Consistent marginals for the spin-(½, 1) XXZ comb

Each cell n ∈ ℤ has spins aₙ and bₙ of lengths ½ and 1 (ħ = 1), and

H = Σₙ [aˣₙaˣₙ₊₁ + aʸₙaʸₙ₊₁ + 0.5 aᶻₙaᶻₙ₊₁ − 2 (aˣₙbˣₙ + aʸₙbʸₙ) − aᶻₙbᶻₙ].

Bound the ground-state energy per cell, e, by requiring a cluster's density matrix to look translation invariant.

Gaps and percentages come from the printed, rounded numbers, unless stated otherwise.

On the consecutive sites a₁, b₁, a₂, b₂, a₃ (written a₁…a₃), sharing each term equally among its copies gives

K = (1/2) (aˣ₁aˣ₂ + aʸ₁aʸ₂ + aˣ₂aˣ₃ + aʸ₂aʸ₃) + (1/4) (aᶻ₁aᶻ₂ + aᶻ₂aᶻ₃) − (aˣ₁bˣ₁ + aʸ₁bʸ₁) − (aˣ₂bˣ₂ + aʸ₂bʸ₂) − (1/2) (aᶻ₁bᶻ₁ + aᶻ₂bᶻ₂),

whose translates add up to H. The sectors of K begin at −1.4383 for total Sᶻ = ±½ (18 states), −1.319 for ±3/2 (12), −0.987 for ±5/2 (5) and −0.375 for ±7/2 (1). So e ≥ −1.4383 (bounds are verified and rounded outwards). Averaged over translations, the true state has the same reduced density matrix (marginal) on a₁b₁a₂ and a₂b₂a₃, and minimizing ⟨K⟩ under that condition raises the bound to −1.4105. To see what matters, each row below requires one more operator to have the same mean on all its copies in the cluster. Each was picked for its gain and simplicity, from up to 13 tried at that step.

operator | copies' means in the previous optimal density matrix | e ≥ | part of the full gain so far | lost if only this row is dropped (from unrounded values)
aˣₙaˣₙ₊₁ + aʸₙaʸₙ₊₁ | −0.23, −0.33 | −1.4237 | 53% | 13%
bᶻₙaᶻₙ₊₁ | −0.024, −0.072 | −1.4207 | 63% | under 0.1%
aˣₙbˣₙ + aʸₙbʸₙ | 0.648, 0.614 | −1.4170 | 77% | 10%
aᶻₙaᶻₙ₊₁ | −0.040, −0.050 | −1.4149 | 84% | 16%
bˣₙaˣₙ₊₁ + bʸₙaʸₙ₊₁ | −0.491, −0.504 | −1.41341 | 90% | 10%
(bᶻₙ)² | 0.407, 0.374 | −1.4124 | 93% | 8%
aᶻₙbᶻₙ | −0.138, −0.141 | −1.4109 | 99% | 5%

The multipliers of these conditions add terms that cancel between translates. Rounded, they give the certificate

K′ = −0.1 (aˣ₁aˣ₂ + aʸ₁aʸ₂) + 1.1 (aˣ₂aˣ₃ + aʸ₂aʸ₃) + 0.9 aᶻ₁aᶻ₂ − 0.4 aᶻ₂aᶻ₃ − 0.1 (aˣ₁bˣ₁ + aʸ₁bʸ₁) − 1.9 (aˣ₂bˣ₂ + aʸ₂bʸ₂) + 0.1 aᶻ₁bᶻ₁ − 1.1 aᶻ₂bᶻ₂ + 0.3 (bˣ₁aˣ₂ + bʸ₁aʸ₂) − 0.3 (bˣ₂aˣ₃ + bʸ₂aʸ₃) + 0.1 (bᶻ₁)² − 0.1 (bᶻ₂)².

The multiplier of bᶻₙaᶻₙ₊₁ rounds to zero. The sectors of K′ begin at −1.41215 for total Sᶻ = ±½, −1.322 for ±3/2, −1.077 for ±5/2 and −0.375 for ±7/2. So e ≥ −1.4122. The last row's −1.4109 uses the multipliers before rounding, and the full −1.4105 uses all the conditions, in separate certificates.

Matrix-product states of bond dimension χ give e ≤ −1.367 (χ = 2), −1.377 (χ = 4), −1.379 (χ = 8) and −1.380 (χ = 16 to 32). The best product state found has −1.250, so the correlation energy is about 0.130. The table's three lower bounds impose no condition, equal means for the terms of H, and equal marginals. The gap from the third to −1.380 is given relative to the correlation energy.

best cluster tried of each length | states | no condition | terms of H | marginals | gap | time
a₁b₁a₂ | 12 | −1.547 | −1.547 | −1.547 | 128% | 0.5 s
a₁…b₂ | 36 | −1.465 | −1.465 | −1.465 | 65% | 0.06 s
a₁…a₃ | 72 | −1.4383 | −1.422 | −1.4105 | 23% | 0.1 s
a₁…b₃ | 216 | −1.4131 | −1.408 | −1.397 | 13% | 0.3 s
b₁…b₄ | 648 | −1.4131 | −1.408 | −1.393 | 10% | 1 s

Hence −1.393 ≤ e ≤ −1.380. The lower bound comes from the marginals on b₁…b₄, by a separate certificate that is not printed. On b₁…b₄, operators outside H close 54% of the gap left at −1.408.

uncertified mean | optimum on 5 spins | on 7 | trial state
aˣₙaˣₙ₊₁ + aʸₙaʸₙ₊₁ | −0.264 | −0.249 | −0.239
aᶻₙaᶻₙ₊₁ | −0.036 | −0.035 | −0.033
aˣₙbˣₙ + aʸₙbʸₙ | 0.634 | 0.632 | 0.631
aᶻₙbᶻₙ | −0.139 | −0.138 | −0.138
bᶻₙaᶻₙ₊₁ | −0.026 | −0.018 | −0.014
bˣₙaˣₙ₊₁ + bʸₙaʸₙ₊₁ | −0.500 | −0.471 | −0.450
(bᶻₙ)² | 0.387 | 0.392 | 0.400

The optimum has entropy 1.02 bits on a₁…a₃ but 1.59 on a₁b₁a₂, a drop that no translation-invariant state can have. On b₁…b₄ the drop is 0.71 bits.

With coefficient g on O = aᶻₙbᶻₙ, equal marginals within a₁…b₃ and freshly optimized trial states with χ ≤ 16 give:

g | e ≥ | e ≤ | product state | gap | ⟨O⟩ at the optimum | in the trial state
−0.25 | −1.518 | −1.503 | −1.250 | 5.9% | −0.185 | −0.189
−0.5 | −1.473 | −1.458 | −1.250 | 7.2% | −0.169 | −0.173
−1 | −1.397 | −1.380 | −1.250 | 13% | −0.135 | −0.138
−1.5 | −1.340 | −1.322 | −1.250 | 25% | −0.088 | −0.088
−2 | −1.316 | −1.300 | −1.250 | 32% | 0.004 | 0.015